Quantum energy of scalar vibrations on the ruby lattice with two types of bond at T = 1/2

The infinite ruby lattice has sites A to F in each cell (r₁,r₂). With a bare letter meaning cell 0, the bonds of type 1 are the translates of A–D(−1,0), A–E(0,−1), B–D, B–F(0,−1), C–E and C–F(−1,0); those of type 2 are the translates of A–B, A–C, B–C, D–E, D–F and E–F. Each site has one displacement u, with mass 4 on A and 1 on B, C, D, E, F. Bonds have energy ½κ(u − u′)², with κ = 1 on type 1 and 2 on type 2. With ħ and Boltzmann's constant 1, bound W, the excess of the quantum over the classical mean energy per mode.

Bounds are rounded outwards (lower ones down, upper ones up), and the gaps between them come from the printed numbers.

W is the mean of g = T(y coth y − 1), y = √x, over the eigenvalues x = ω² of D, the matrix of force constants with each row divided by the mass of its site. As a sum of 2Tx/(x + ν²) over Matsubara frequencies ν, g(x) has derivatives of alternating sign. The absolute entries of D map the site weights (1, 3, 3, 4, 4, 4) to (13/2, 34, 34, 44, 44, 46), at most 23/2 times as much, so x ≤ 23/2.

Site A has two springs of 2 to mass 1 and two springs of 1 to mass 1, so Dᵢᵢ = 3/2 and (D²)ᵢᵢ = (3/2)² + 2×1 + 2×1/4 = 19/4.
Each of the two sites B and C has one spring of 2 to mass 4, one spring of 2 to mass 1 and two springs of 1 to mass 1, so Dᵢᵢ = 6 and (D²)ᵢᵢ = 6² + 1 + 4 + 2×1 = 43.
Each of the two sites D and E has two springs of 2 to mass 1, one spring of 1 to mass 4 and one spring of 1 to mass 1, so Dᵢᵢ = 6 and (D²)ᵢᵢ = 6² + 2×4 + 1/4 + 1 = 181/4.
Site F has two springs of 2 to mass 1 and two springs of 1 to mass 1, so Dᵢᵢ = 6 and (D²)ᵢᵢ = 6² + 2×4 + 2×1 = 46.

For k = 0, 1, …, the moments mₖ = ⟨xᵏ⟩ begin 1, 21/4, 303/8, 4799/16, 79403/32, 1349031/64, 23343907/128, 409520783/256. The means of (23/2 − x)xᵏ begin 25/4, 45/2, 1085/8, 15487/16, 238619/32, 3841903/64.

A Gauss, Radau or Lobatto rule replaces the spectrum by a few weighted nodes with the same moments up to order K, fixing none, one or both ends of x's range as nodes. The others are the roots of a polynomial that is orthogonal under the weight which vanishes at those ends. The rule integrates a Hermite interpolant of g, whose remainder has one sign, so rules with a node at 0 give lower bounds and the others upper bounds.
K = 1: Lobatto gives (25/46) g(0) + (21/46) g(23/2), so W ≥ 0.547.
   Gauss gives g(21/4), so W ≤ 0.670.
K = 2: Radau gives (55/202) g(0) + (147/202) g(101/14), so W ≥ 0.622.
   Radau gives (125/158) g(18/5) + (33/158) g(23/2) ≈ 0.390 + 0.251, so W ≤ 0.641.
K = 3: Lobatto gives (95/434) g(0) + 0.6821 g(217/36) + (39/394) g(23/2) ≈ 0 + 0.5087 + 0.1187, so W ≥ 0.6274.
   Gauss, from the roots of 66x² − 647x + 897, gives 0.44606 g(1.6714) + 0.55394 g(8.1317) ≈ 0.11230 + 0.51813, so W ≤ 0.6305.
K = 4: Radau, from the roots of 8970x² − 106683x + 257177, gives 0.1432 g(0) + 0.398445 g(3.35978) + 0.4583464 g(8.533530) ≈ 0 + 0.185119 + 0.444189, so W ≥ 0.62930.
   Radau, from the roots of 4370x² − 38375x + 43321, gives 0.386690 g(1.33046) + 0.5723745 g(7.451003) + 0.0409356 g(23/2) ≈ 0.078991 + 0.501683 + 0.049099, so W ≤ 0.62978.
K = 5: Lobatto, from the roots of 433210x² − 4672315x + 9527223, gives 0.12022 g(0) + 0.357778 g(2.73021) + 0.502132 g(8.05513) + 0.0198655 g(23/2) ≈ 0 + 0.139225 + 0.466398 + 0.023827, so W ≥ 0.629450.
   Gauss, from the roots of 5080x³ − 75590x² + 294379x − 206201, gives 0.2932596 g(0.8928959) + 0.3411073 g(5.136215) + 0.3656331 g(8.850810) ≈ 0.0412467 + 0.2243783 + 0.3639102, so W ≤ 0.629536.

Gaps are relative to the last row's midpoint, W ≈ 0.630.
K | W ≥ | W ≤ | gap/W
6 | 0.629502 | 0.629517 | 0.0024%
7 | 0.6295067 | 0.6295092 | 0.00040%
8 | 0.62950824 | 0.62950864 | 6.3×10⁻⁵%
These rules and 20 exact moments took 0.2 s. The Wigner–Kirkwood series begins 7/8 − 101/240 + 4799/15120 − 79403/302400 ≈ 0.5090. At K = 8, knowing only x ≤ 23 gives W ≤ 0.62950885, and having no ceiling W ≤ 0.62950919, which multiply the gap by 1.5 and 2.4.

Taking diagonal elements on F alone, with moments 1, 6, 46, 380, 3230, 27856, …, bounds its kinetic energy per coordinate: 0.60388155 ≤ ⟨p²/2m⟩ ≤ 0.60388172, where classically it is 1/4.